The vorticity at which a superconducting disc nucleates in a non-uniform field

The linearized Ginzburg–Landau operator H = (−i∇ − A)² acts on the continuum disc r < 1, with ∂ψ/∂r = 0 at r = 1. The field is B = 6 − 16r², so A_φ = 3r − 4r³. Which angular factor e^(imφ) has the lowest level E, and what is E?

Bounds are rounded outwards (lower ones down, upper ones up). Gaps come from the printed numbers.

The enclosed flux is Φ = 3r² − 4r⁴ quanta, and sector m has the potential (m − Φ)²/r². Since −1 ≤ Φ ≤ 0.5625, any m < −1 or m > 1 has a higher potential everywhere than the nearer of those two, and can't be lowest. Put x = r² and write the radial function as r^|m| f(x). For f > 0 obeying the boundary conditions, a sector's lowest level lies within the range of Hf/f (Barta). When its numerator and denominator are expanded in x^j(1 − x)^(n − j), with n the larger degree, Hf/f is a weighted mean of the ratios of their coefficients. Numerical solutions suggest separating the sectors at 1.8.

m = 0: Hf = −4x f″ − 4f′ + (9x − 24x² + 16x³)f, with f′(1) = 0.
  f = 4 + 2x − 2x³ + x⁴, f′ = 2 − 6x² + 4x³,
  Hf/f = (−8 + 36x − 6x² − 48x³ + 14x⁴ + 57x⁵ − 56x⁶ + 16x⁷)/(4 + 2x − 2x³ + x⁴).
The ratios are −8/4 ≈ −2.00, −20/30 ≈ −0.67, 42/96 ≈ 0.44, 182/168 ≈ 1.08, 202/173 ≈ 1.17, 123/105 ≈ 1.17, 38/35 ≈ 1.09, 5/5 ≈ 1.00, all below 1.8.

m = −1: Hf = −4x f″ − 8f′ + (6 + x − 24x² + 16x³)f, with f′(1) = −½f(1).
  f = 3 − x, f′ = −1,
  Hf/f = (26 − 3x − 73x² + 72x³ − 16x⁴)/(3 − x).
The ratios are 26/3 ≈ 8.67, 101/11 ≈ 9.18, 74/15 ≈ 4.93, 21/9 ≈ 2.33, 6/2 ≈ 3.00, all above 1.8.

m = 1: Hf = −4x f″ − 8f′ − (6 − 17x + 24x² − 16x³)f, with f′(1) = −½f(1).
  f = 9 − 10x + 8x² − 4x³ + x⁴, f′ = −10 + 16x − 12x² + 4x³,
  Hf/f = (26 + 21x − 242x² + 464x³ − 426x⁴ + 241x⁵ − 88x⁶ + 16x⁷)/(9 − 10x + 8x² − 4x³ + x⁴).
The ratios are 26/9 ≈ 2.89, 203/53 ≈ 3.83, 430/137 ≈ 3.14, 479/201 ≈ 2.38, 340/180 ≈ 1.89, 188/98 ≈ 1.92, 70/30 ≈ 2.33, 12/4 ≈ 3.00, all above 1.8.

So the ground state has m = 0. Polynomials fitted to flatten Hf/f about the numerical energies, checked exactly, for it and for m = 1, which lies about 2.11 higher:
degree | E ≥ | E ≤ | m = 1 level ≥ | ≤ | E's gap/splitting | seconds
3 | 0.0 | 1.1 | 1.7 | 3.3 | 0.52 | 0.01
4 | 0.492 | 0.503 | 2.45 | 2.75 | 0.0052 | 0.01
6 | 0.4953 | 0.4989 | 2.6040 | 2.6119 | 0.0017 | 0.02
8 | 0.4971751 | 0.4971813 | 2.60791 | 2.60814 | 2.9e-6 | 0.02

The candidate sectors' lowest levels are about 4.763 (m = −1), 0.497 (m = 0) and 2.608 (m = 1).

The lowest sector as B is scaled:
factor | m | lower | upper
0.3 | 0 | 0.0449 | 0.0450
0.55 | 0 | 0.1509 | 0.1510
0.85 | 0 | 0.3597 | 0.3598
1 | 0 | 0.4971 | 0.4972
1.1 | 0 | 0.6008 | 0.6009